Moment hierarchy for the spin-1/2 Heisenberg model on the line graph of the dice lattice, J = (0.5, 1, 1, 0.3)

Spins 1/2 sit on the infinite line graph of the dice lattice (a site on each of its bonds, with two sites joined if those bonds meet). Its 2D cell has six sites (A1 to A6), and A4(−1,1) is A4 shifted by (−1,1) cells. Each cell's 21 bonds form four symmetry classes:
class 1, J₁ = 0.5: A1–A4(−1,1), A1–A5(0,1), A2–A3(−1,1), A2–A6(−1,0), A3–A6(0,−1), A4–A5(1,0) (making triangles)
class 2, J₂ = 1: A1–A2, A1–A6, A2–A5, A3–A4, A3–A5, A4–A6 (making hexagons)
class 3, J₃ = 1: A1–A4, A1–A5, A2–A3, A2–A6, A3–A6, A4–A5 (making triangles)
class 4, J₄ = 0.3: A1–A3, A2–A4, A5–A6 (making dimers)
H = Σ J Sᵢ·Sⱼ counts each bond once, with ħ = 1. Bound the ground-state energy per site, e.

Bounds and proved ranges are rounded outwards (lower ends down, upper ends up), and a tiny safety margin can shift even round values. Gaps and percentages come from the printed numbers.

Let c₁, c₂, c₃, c₄ be the means of ⟨S·S⟩ over each class. Then e = 0.5 c₁ + c₂ + c₃ + 0.15 c₄. Adding angular momenta shows 3c₁ ≥ −3/4 on a triangle (A1, A5(0,1), A4(−1,1)), 2c₂ + c₃ ≥ −3/4 on a triangle (A1, A4, A6), 3c₃ ≥ −3/4 on a triangle (A1, A4, A5) and 4c₂ + 4c₃ + 2c₄ ≥ −3/2 on a 5-site simplex (A1, A3, A4, A5, A6). Multiplying by 1/6, 0.35, 7/60 and 0.075 and summing gives e ≥ −0.5875.

Any state bounds e from above. These repeat a unit along the given cell vectors, perhaps with commuting or disjoint gates on top, so that interval arithmetic can evaluate them on the infinite lattice.
optimized unit | repeated by | e ≤
six unentangled spins | (1,0) (0,1) | −0.275 + 10⁻⁶
six spins with 21 commuting gates exp(−iθSᶻSᶻ), one a bond, in local axes | (1,0) (0,1) | −0.3913
two 12-site clusters | (2,−2) (1,1) | −0.4667
one 12-site cluster joined by four 3-site gates | (1,0) (1,−2) | −0.4667

The matrix ⟨P†Q⟩ over any list of operators is positive semidefinite in every state. A ground state averaged over symmetries keeps its energy, so entries can be equated under translations and 12 point operations, and many vanish or coincide by spin symmetries and time reversal. Optimizing over the remaining entries, or moments, is a semidefinite program, whose dual certificate is verified in interval arithmetic. The list is centred on A1, with 1 included, and reach is the sum of an operator's sites' distances from the centre, in bonds. For example, with A1, A5(0,1), A2 as sites 0 to 2, the matrix's real part, summed over components, includes
P \ Q | S₀ | S₁ | S₂ | iS₀×S₁ | iS₀×S₂
S₀ | 3/4 | c₁ | c₂ | −c₁ | −c₂
S₁ | c₁ | 3/4 | ⟨S₁·S₂⟩ | c₁ | 0
S₂ | c₂ | ⟨S₁·S₂⟩ | 3/4 | 0 | c₂
iS₀×S₁ | −c₁ | c₁ | 0 | 3/8 − (1/2)c₁ | (1/2)⟨S₁·S₂⟩
iS₀×S₂ | −c₂ | 0 | c₂ | (1/2)⟨S₁·S₂⟩ | 3/8 − (1/2)c₂

rung | operators added (how many) | moments | e ≥ | relative gap to −0.4667 | uncertified c₁, c₂, c₃, c₄ | seconds
1 | Sᵢ to reach 1 (8) | 9 | −0.8251 | 77% | −0.38, −0.38, −0.38, 0.75 | <0.1
2 | Sᵢ to reach 3 (53) | 61 | −0.8251 | 77% | −0.38, −0.38, −0.38, 0.75 | <0.1
3 | Sᵢ·Sⱼ on bonds to reach 3 (38) | 187 | −0.5652 | 21% | −0.25, −0.24, −0.24, 0.25 | <0.1
4 | Sᵢ×Sⱼ on bonds to reach 3 (38) | 418 | −0.5105 | 9.4% | −0.17, −0.23, −0.23, 0.23 | 0.2
5 | rank-2 SᵢSⱼ on bonds to reach 3 (38) | 418 | −0.5105 | 9.4% | −0.17, −0.23, −0.23, 0.23 | 0.1
6 | products of spins two steps apart to reach 2 (84) | 918 | −0.5077 | 8.8% | −0.16, −0.23, −0.23, 0.23 | 0.7
7 | three-spin products to reach 2 (84) | 1295 | −0.5010 | 7.3% | −0.15, −0.23, −0.23, 0.23 | 2
8 | Sᵢ·Sⱼ on bonds to reach 4 (68); products of spins two steps apart to reach 3 (264); three-spin products to reach 3 (204) | 4378 | −0.4935 | 5.7% | −0.13, −0.23, −0.23, 0.24 | 41
Rank 2 is the symmetric traceless part of the tensor product, and pairs two steps apart get all three products. Three-spin products live on connected triples, as Sᵢ(Sⱼ·Sₖ) and Sᵢ·(Sⱼ×Sₖ). The levels of a bond require −c₄ ≥ −0.25, but rungs 1 and 2 have −0.75 and −0.75. Rung 3 has −0.25.

Starting from rung 7's −0.5010, each group of operators is either dropped or extended by one shell, and the extensions' gains were used to choose rung 8:
operators | e ≥ if dropped | next reach (how many) | moments | e ≥ if extended
Sᵢ | −0.5079 | 4 (89) | 2106 | −0.5009
Sᵢ·Sⱼ on bonds | −0.5013 | 4 (68) | 1554 | −0.5008
Sᵢ×Sⱼ on bonds | −0.5079 | 4 (68) | 1813 | −0.5003
rank-2 SᵢSⱼ on bonds | −0.5010 | 4 (68) | 2072 | −0.5010
products of spins two steps apart | −0.5030 | 3 (264) | 2943 | −0.4982
three-spin products | −0.5077 | 3 (204) | 2473 | −0.4943
Of the extensions that were run, that of three-spin products gains most, 0.0067 or 20% of that rung's gap. Adding Sᵢ·Sⱼ on bonds gained 0.2599 at first, but only 0.0003 of that is lost by dropping them now.

Rung 8 raises the −0.5875 worked out above to −0.4935, with a separate certificate that isn't printed. So −0.4935 ≤ e ≤ −0.4667, which is 0.1917 to 0.2185 below the unentangled state's −0.275. Diagonalizing 18 sites with periods (1,1) (1,−2) gives an uncertified −0.4846. Minimizing and maximizing a mean under rung 7 and e ≤ −0.4667 bounds it too.
symmetry-averaged mean | rung 8, uncertified | best trial state | proved range
c₁ | −0.131 | −0.018 | −0.233 to −0.008
c₂ | −0.232 | −0.247 | −0.301 to −0.142
c₃ | −0.232 | −0.248 | not run
c₄ | 0.238 | 0.248 | ≥ 0.100
S·S on A1–A3(0,1) (2 steps) | 0.060 | not run | −0.084 to 0.211
S·S on A1–A2(1,0) (2 steps) | 0.029 | not run | −0.122 to 0.132
S·S on A1–A1(1,0) (3 steps) | −0.044 | not run | ≥ −0.341
S·S on A1–A3(1,0) (3 steps) | −0.042 | not run | not run
S·S on A1–A3(1,1) (4 steps) | −0.031 | not run | not run

At other values of J₃, rung 7 and a state with commuting gates, its repeating unit and angles chosen afresh for each row, give these bounds, beside the rung's uncertified means:
J₃ | e ≥ | e ≤ | relative gap | c₁ | c₂ | c₃ | c₄ | S·S on A1–A3(0,1)
0.25 | −0.4896 | −0.4232 | 16% | −0.14 | −0.44 | 0.20 | −0.21 | 0.10
0.5 | −0.4455 | −0.3793 | 17% | −0.16 | −0.42 | 0.15 | −0.13 | 0.10
0.75 | −0.4473 | −0.3749 | 19% | −0.18 | −0.25 | −0.19 | 0.20 | 0.08
1.25 | −0.5599 | −0.4393 | 27% | −0.14 | −0.23 | −0.24 | 0.23 | 0.07
1.5 | −0.6201 | −0.4916 | 26% | −0.13 | −0.22 | −0.24 | 0.23 | 0.06
2 | −0.7424 | −0.6037 | 23% | −0.12 | −0.22 | −0.25 | 0.23 | 0.06